Second-order bounds on the number of promoted electrons in NaSe

NaSe has a bond of 2.61 Å, with z pointing from Na to Se. Ĥ is the Coulomb Hamiltonian of 7 electrons (38 more are frozen) in 9 orbitals: 10σ² 11σ² 5π³ of Hartree–Fock (ROHF) in cc-pVTZ, and the 5 virtual combinations with the largest summed exchange integrals with them. Its rounded integrals define a finite-basis problem, not the continuum one. Energies are in Eh, with totals counted from E(ROHF) = −2561.777 Eh. The spin-averaged Fock levels are 10σ −0.748 (90% on Se), 11σ −0.291 (93% on Se), 5π −0.273/−0.128, 6π 0.961/0.970, 12σ 0.962 and 2δ 0.998/0.999. Percentages are uncertified weights of orbitals on atoms and, below, of vectors in excitations i → a of the ROHF determinant (only the largest are listed).

ψ is the lowest of 1512 ²B₂ states (in C₂v), and A is the number of promoted electrons, the total occupation of the orbitals that ROHF leaves empty. Operators are projected on these states. Enclose ⟨A⟩ in ψ with a width quadratic in the error of the trial states φ: configuration interaction truncated by excitation rank. A sharp floor under the second level may be used. Bounds are rounded outwards. Widths are taken from the printed bounds; other table entries, intermediate steps and diagnostics use unrounded values.

As exceptions, shares of the width and ratios quoted in the text come from the printed numbers. The bound s on the sine of φ's angle to ψ is rounded up.

The one-electron matrix of A has the rounded eigenvalues 0 (×4), 1 (×5). Filling the unrounded ones from either end with 4 up spins and 3 down spins gives A₋ = 0 ≤ A ≤ A₊ = 7. The second ²B₂ level (80% 5π → 6π), rounded down, is β = 0.770. A verified Cholesky factorization of Ĥ − β plus a rank-one term proves that only ψ lies below it (this step needs the whole matrix, and is not timed below). Let E and a be the means in φ, r = (Ĥ − E)φ, σ = ‖r‖ and f = (A − a)φ. By Temple and Eckart, the sine of φ's angle to ψ is at most s = σ/√(σ² + (β − E)²).

For x ⊥ φ, subtracting [Ĥ, |x⟩⟨φ| − |φ⟩⟨x|] from A leaves ⟨A⟩ unchanged since ψ is an eigenstate (the hypervirial theorem). In φ, the mean becomes a′ = a − 2⟨r, x⟩ and the spread ρ = ‖f − Kx‖, where K is Ĥ − E projected off φ. Splitting ψ along and across φ then puts ⟨A⟩ between a′ ∓ 2sρ + s²(A∓ − a′ ∓ 2σ‖x‖), and solving Kx ≈ f removes the term linear in s.

CISDT has E = −0.0589 and σ = 0.05006, so s = 0.05006/√(0.05006² + 0.8289²) ≈ 0.0603. It has a = 0.0472, ‖f‖ = 0.2895 and ⟨r, f⟩ = 0. On f, K has mean 2.2410 and root mean square 2.2880, so the best multiple is x = (2.2410/2.2880²) f = 0.428 f, with ρ = 0.2895×√(1 − (2.2410/2.2880)²) ≈ 0.0584. With x minimizing ρ among m vectors f, Kf, …:
m | ms | ρ | ‖x‖ | a′ | 2sρ | lower | upper
0 | – | 0.289 | 0 | 0.0472 | 0.0349 | 0.012 | 0.108
1 | 6 | 0.0584 | 0.124 | 0.0472 | 0.00704 | 0.039 | 0.080
2 | 10 | 0.0235 | 0.133 | 0.0483 | 0.00283 | 0.045 | 0.077
4 | 19 | 0.00426 | 0.136 | 0.0482 | 0.000513 | 0.047 | 0.075
8 | 30 | 0.000163 | 0.137 | 0.0482 | 1.97×10⁻⁵ | 0.047 | 0.074
16 | 47 | 5.67×10⁻⁷ | 0.137 | 0.0482 | 6.84×10⁻⁸ | 0.047 | 0.074

At m = 4 the bounds are 0.0482 − 0.000513 − 0.00363×(0.048 + 0.014) and 0.0482 + 0.000513 + 0.00363×(6.952 + 0.014). The two terms in ρ are then 3.7% of the width, against 73% at m = 0. The last x is 17% 11σ 5π → 6π 2δ, 13% 11σ 5π → 6π 12σ and 13% 5π² → 2δ², and its largest contributions to a′ − a are 0.00013 (11σ² 5π² → 6π² 2δ²), 0.00012 (11σ² 5π² → 6π² 12σ²) and 6.3×10⁻⁵ (11σ 5π³ → 6π 12σ 2δ²).

Diagonalization gives 0.0487604, from which these errors are counted. Each row uses the first m within 15% of its best width, and the last column divides its width by 0.0488, the distance from ROHF's 0 to the uncertified true 0.0488 (A₋ or A₊ marks a bound no better than that):
φ | dimension | σ | s | error of a | of the last a′ | width at m = 0 | m used | lower | upper | relative width
ROHF | 1 | 0.355 | 0.419 | −0.049 | −0.049 | 1.3 | 0 | A₋ | 1.3 | 27
CIS | 12 | 0.337 | 0.399 | −0.044 | −0.045 | 1.2 | 0 | A₋ | 1.2 | 25
CISD | 105 | 0.0726 | 0.0874 | −0.0032 | −0.0012 | 0.15 | 2 | 0.043 | 0.105 | 1.3
CISDT | 447 | 0.0501 | 0.0603 | −0.0015 | −0.00056 | 0.096 | 4 | 0.047 | 0.075 | 0.57
CISDTQ | 1002 | 0.00697 | 0.00841 | −3.5×10⁻⁵ | −7.9×10⁻⁶ | 0.012 | 8 | 0.04874 | 0.04925 | 0.010
CISDTQ5 | 1389 | 0.00228 | 0.00276 | −3.4×10⁻⁶ | −7.0×10⁻⁷ | 0.0034 | 8 | 0.048758 | 0.048814 | 0.0011
CISDTQ56 | 1502 | 3.84×10⁻⁵ | 4.63×10⁻⁵ | <10⁻⁸ | <10⁻⁸ | 5.6×10⁻⁵ | 16 | 0.0487603 | 0.0487604 | 2.0×10⁻⁶

For ROHF and CIS the commutator gains less than 15%. From CIS to CISDTQ56, s falls 8600-fold, the plain width 21000-fold and the corrected one 1.2×10⁷-fold. The largest changes of occupation from ROHF are 10σ −0.012, 11σ −0.018, 5π −0.018, 6π +0.020 and 2δ +0.019 (uncertified).

Changing Na–Se from 2.61 Å, with new orbitals, CISDTQ56 gives:
Na–Se | ROHF | range | s | m | ρ | a′ | lower | upper
2.30 Å | 0 | [0, 7] | 2.3×10⁻⁵ | 16 | 2.5×10⁻⁷ | 0.0489957 | 0.0489957 | 0.0489958
3.10 Å | 0 | [0, 7] | 7.1×10⁻⁵ | 16 | 3.5×10⁻⁷ | 0.0481210 | 0.0481209 | 0.0481211
3.50 Å | 0 | [0, 7] | 7.6×10⁻⁵ | 16 | 3.6×10⁻⁷ | 0.0475911 | 0.0475911 | 0.0475912
4.20 Å | 0 | [0, 7] | 6.9×10⁻⁵ | 16 | 3.3×10⁻⁷ | 0.0469252 | 0.0469252 | 0.0469253

So ⟨A⟩ falls at each step from 2.30 Å to 4.20 Å.